The Hartree–Fock weight in ArF⁺, from energy moments

ArF⁺ has a bond of 1.62 Å, with z pointing from Ar to F. Ĥ is the Coulomb Hamiltonian of 10 electrons (16 more are frozen) in 8 orbitals: 2π⁴ 7σ² 3π⁴ of Hartree–Fock (RHF) in cc-pVTZ, and the span of their 3 most occupied MP2 natural virtuals. Its rounded integrals define a finite-basis problem, not the continuum one. Energies are in mEh, with totals counted from E(RHF) = −625.667 Eh. The Fock levels are 2π −1125 (71% on F), 7σ −1098 (53% on Ar), 3π −970 (72% on Ar), 8σ −230 (53% on F) and 4π 670. Percentages are uncertified weights of orbitals on atoms and, below, of vectors in excitations i → a of the RHF determinant (only the largest are listed).

ψ is the lowest of 326 ¹A₁ states (in C₂v), with energy E₀. Bound w = |⟨Φ|ψ⟩|², for the RHF determinant Φ, from its Lanczos coefficients a_k (diagonal) and b_k, which encode its energy moments, and a sharp floor under the second level. Bounds are rounded outwards. Widths are taken from the printed bounds; other table entries, intermediate steps and diagnostics use unrounded values.

As exceptions, (V/D)², the share of the variance and the share of the slack come from the printed numbers.

The second ¹A₁ level (63% 3π² → 8σ²), rounded down, is β = 379. A verified Cholesky factorization of Ĥ − β plus a rank-one term proves that only ψ lies below it (this step needs the whole matrix, and is not timed below). So w is Φ's whole weight below 379. These are the heaviest excitations in ψ, each with the norm V and mean energy D of its part of ĤΦ, and the first-order weight (V/D)² (all uncertified):
excitation | coupling V | energy D | (V/D)² | weight in ψ
7σ² → 8σ² | 209 | 1020 | 0.042 | 0.025
7σ 3π → 8σ 4π | 253 | 2144 | 0.014 | 0.0088
2π 7σ → 8σ 4π | 179 | 2246 | 0.0064 | 0.0038
2π² → 4π² | 196 | 3035 | 0.0042 | 0.0033
3π² → 4π² | 162 | 2779 | 0.0034 | 0.0023

Their V² make up 92% of the variance, b₁² = 470.33². With a₁ = 0, Cantelli's inequality gives w ≥ 379²/(379² + 470.33²) ≈ 0.393. Next, a₂ = 2697.52, so the Ritz values are 1348.76 ∓ √(1348.76² + 470.33²) = −79.65 and 2777.17. As E₀ is below the first, averaging (Ĥ − 2777.17)² in Φ gives w ≤ (470.33² + 2777.17²)/2856.82² ≈ 0.973 (Gauss). For the other side, the pivots of the Lanczos matrix minus β start from d₁ = −379, with d₂ = 2697.52 − 379 + 470.33²/379 = 2902.2. Closing the chain with a* = β + b₂²/d₂ = 379 + 1177.13²/2902.2 = 856.4 makes β an eigenvalue, with the levels −150.3, 379 and 3325.3 (Gauss–Radau) and the lowest eigenvector (1, −0.3196, 0.3737). No spectrum with these moments has less weight below β (Chebyshev–Markov–Stieltjes), so w ≥ 1/(1 + 0.3196² + 0.3737²) ≈ 0.805.

Repeating this for 10 steps (0.6 ms to find a_k and b_k), the lowest levels also enclose E₀ (Lehmann, Ritz). The last column uses the uncertified w = 0.95015:
k | a_k | b_k | d_k | a* | E₀ ≥ | E₀ ≤ | w ≥ | w ≤ | width/(1 − w)
1 | 0 | 470 | −379 | −205 | −583.7 | 0 | 0.393 | 1 | 12
2 | 2698 | 1177 | 2902 | 856 | −150.4 | −79.6 | 0.805 | 0.973 | 3.4
3 | 4251 | 2302 | 3395 | 1940 | −109.2 | −89.6 | 0.902 | 0.963 | 1.2
4 | 4827 | 2468 | 2887 | 2489 | −100.9 | −93.4 | 0.928 | 0.957 | 0.58
5 | 5736 | 2104 | 3247 | 1742 | −97.3 | −95.0 | 0.9425 | 0.9526 | 0.20
6 | 4746 | 1911 | 3004 | 1594 | −96.10 | −95.49 | 0.9479 | 0.9512 | 0.066
7 | 3774 | 1445 | 2179 | 1337 | −95.80 | −95.64 | 0.94959 | 0.95053 | 0.019
8 | 3959 | 2188 | 2622 | 2205 | −95.729 | −95.675 | 0.94999 | 0.95037 | 0.0076
9 | 3509 | 1644 | 1303 | 2452 | −95.718 | −95.696 | 0.95008 | 0.95025 | 0.0034
10 | 4306 | 1614 | 1854 | 1783 | −95.7117 | −95.7050 | 0.950123 | 0.950183 | 0.0012

At k = 3, 79% of the slack is in the lower bound, whose spectrum puts 0.071 at 379. The true second level has no weight, and the heaviest excited levels have 0.0047 at 892 (36% 7σ² → 8σ²), 0.013 at 969 (46% 7σ² → 8σ²) and 0.0066 at 2094 (53% 2π 7σ → 8σ 4π), uncertified. Lowering β to 142 or −1 would leave w ≥ 0.779 or 0.378. Knowing E₀ = −95.71 would give Eckart's w ≥ 379/474.71 ≈ 0.798, and Gordon's w ≤ 1/(1 + (95.71/470.33)²) ≈ 0.961, and then [0.928, 0.954] at k = 2, [0.9429, 0.9514] at k = 3 and [0.9474, 0.9506] at k = 4.

Varying Ar–F, with new orbitals each time:
Ar–F | b₁ | a₂ | b₂ | β | w ≥ (Cantelli) | w at k = 2 | w later | heaviest excitation
1.40 Å | 484 | 3045 | 1093 | 731 | 0.694 | [0.924, 0.977] | [0.9656, 0.9700] at k = 4 | 0.98% 7σ 3π → 8σ 4π
1.62 Å | 470 | 2698 | 1177 | 379 | 0.393 | [0.805, 0.973] | [0.9479, 0.9512] at k = 6 | 2.5% 7σ² → 8σ²
1.90 Å | 423 | 2376 | 1281 | 119 | 0.073 | [0.417, 0.971] | [0.8995, 0.9038] at k = 9 | 6.4% 7σ² → 8σ²
2.20 Å | 355 | 2055 | 1315 | −9 | none | [0.036, 0.973] | [0.8181, 0.8220] at k = 13 | 11% 7σ² → 8σ²

So w falls at each step from 1.40 Å to 2.20 Å.